The mean repulsion in the lowest D level of three bosons on a centre of charge 10, from bounds on energies

Three identical spinless bosons of unit mass and charge −1 move around a fixed charge Z = 10. In the continuum and in atomic units, H = Σᵢ(pᵢ²/2 − 10/rᵢ) + Σᵢ<ⱼ 1/rᵢⱼ. The sector D has L = 2 and even parity, with multiplets at E₁ ≤ E₂ ≤ …. Enclose the mean of A = Σᵢ<ⱼ 1/rᵢⱼ in the exact state at E₁.

Bounds are rounded outwards (lower ones down, upper ones up), with the last percentage rounded down. Widths and that percentage come from the printed numbers.

Let E(s) be the lowest D level of H + sA. Using the exact state as a trial function for it gives E(s) ≤ E₁ + s⟨A⟩. So an upper bound on E₁ and a lower bound on E(s) confine ⟨A⟩, from below if s > 0 and from above if s < 0. With 300 Gaussians exp(−Σ aᵢⱼ rᵢ·rⱼ) times (uₓ + iu_y)(vₓ + iv_y), with u and v linear in the rᵢ, projected on D, E₁ ≤ −97.462182. That state has ⟨A⟩ = 7.7137, which isn't a bound. A separate calculation gives E₁ ≥ −97.463 and E₂ ≥ −95.909.

The free step is s = −1, where the sector begins with 1s²3d at −105.556. It gives ⟨A⟩ ≤ 8.094. For comparison, unscreened orbitals (1s²3d) have, in Slater integrals, F⁰(1s,1s) + 2F⁰(1s,3d) + 2G²(1s,3d)/5 = (5/8 + 1819/8192 + 81/163840)Z ≈ 0.8475Z = 8.475.

Smaller steps need Temple's inequality, and so a lower bound ρ on the second level of H + sA. For s > 0, A ≥ 0 lets ρ stay at −95.909. For s < 0, H + sA = (1 − |s|)H + |s|(H − A), so ρ = −95.909(1 − |s|) − 105.556|s| will do. We reoptimize the Gaussians for each s, and use the form of the inequality that weights the residual by inverse kinetic energy, in ball arithmetic. The sixth column is the width of E(s)'s enclosure divided by the size of s.
s | ρ | E(s) ≤ | E(s) ≥ | ⟨A⟩ | width per step | seconds
−0.1 | −96.874 | −98.237326 | −98.238152 | ≤ 7.7597 | 0.0083 | 23
−0.03 | −96.199 | −97.693931 | −97.694694 | ≤ 7.7504 | 0.025 | 21
−0.01 | −96.006 | −97.539356 | −97.540095 | ≤ 7.7913 | 0.074 | 20
−0.003 | −95.938 | −97.485326 | −97.486064 | ≤ 7.961 | 0.25 | 20
0.003 | −95.909 | −97.439044 | −97.439791 | ≥ 7.463 | 0.25 | 21
0.01 | −95.909 | −97.385083 | −97.385863 | ≥ 7.6319 | 0.078 | 18
0.03 | −95.909 | −97.231112 | −97.231979 | ≥ 7.6734 | 0.029 | 22
0.1 | −95.909 | −96.694592 | −96.696116 | ≥ 7.6606 | 0.015 | 21

The best steps are 0.03 and −0.03, so 7.6734 ≤ ⟨A⟩ ≤ 7.7504, a width of 1.0% of 7.7137. At s = 0 the same inequality gives E₁ ≥ −97.462919, a width of only 7.4×10⁻⁴. The upper bounds at s = 0 and ±0.1 bend as −0.38s², so a step costs about 0.38|s| + 7.4×10⁻⁴/|s|. That is least at |s| = 0.044, where the two sides add up to 0.067, against the actual 0.077.

With −97.462919 ≤ E₁ ≤ −97.462182, the virial theorem 2E₁ = ⟨A⟩ − 10⟨Σ1/rᵢ⟩ puts ⟨Σ1/rᵢ⟩ in [20.2597, 20.2677], against 21.11 without repulsion. By Jensen's inequality the mean distance between two bosons is at least 3/7.7504 ≥ 0.387, and the trial state's is 0.958. The unscreened 8.475 is at least 9.3% too high.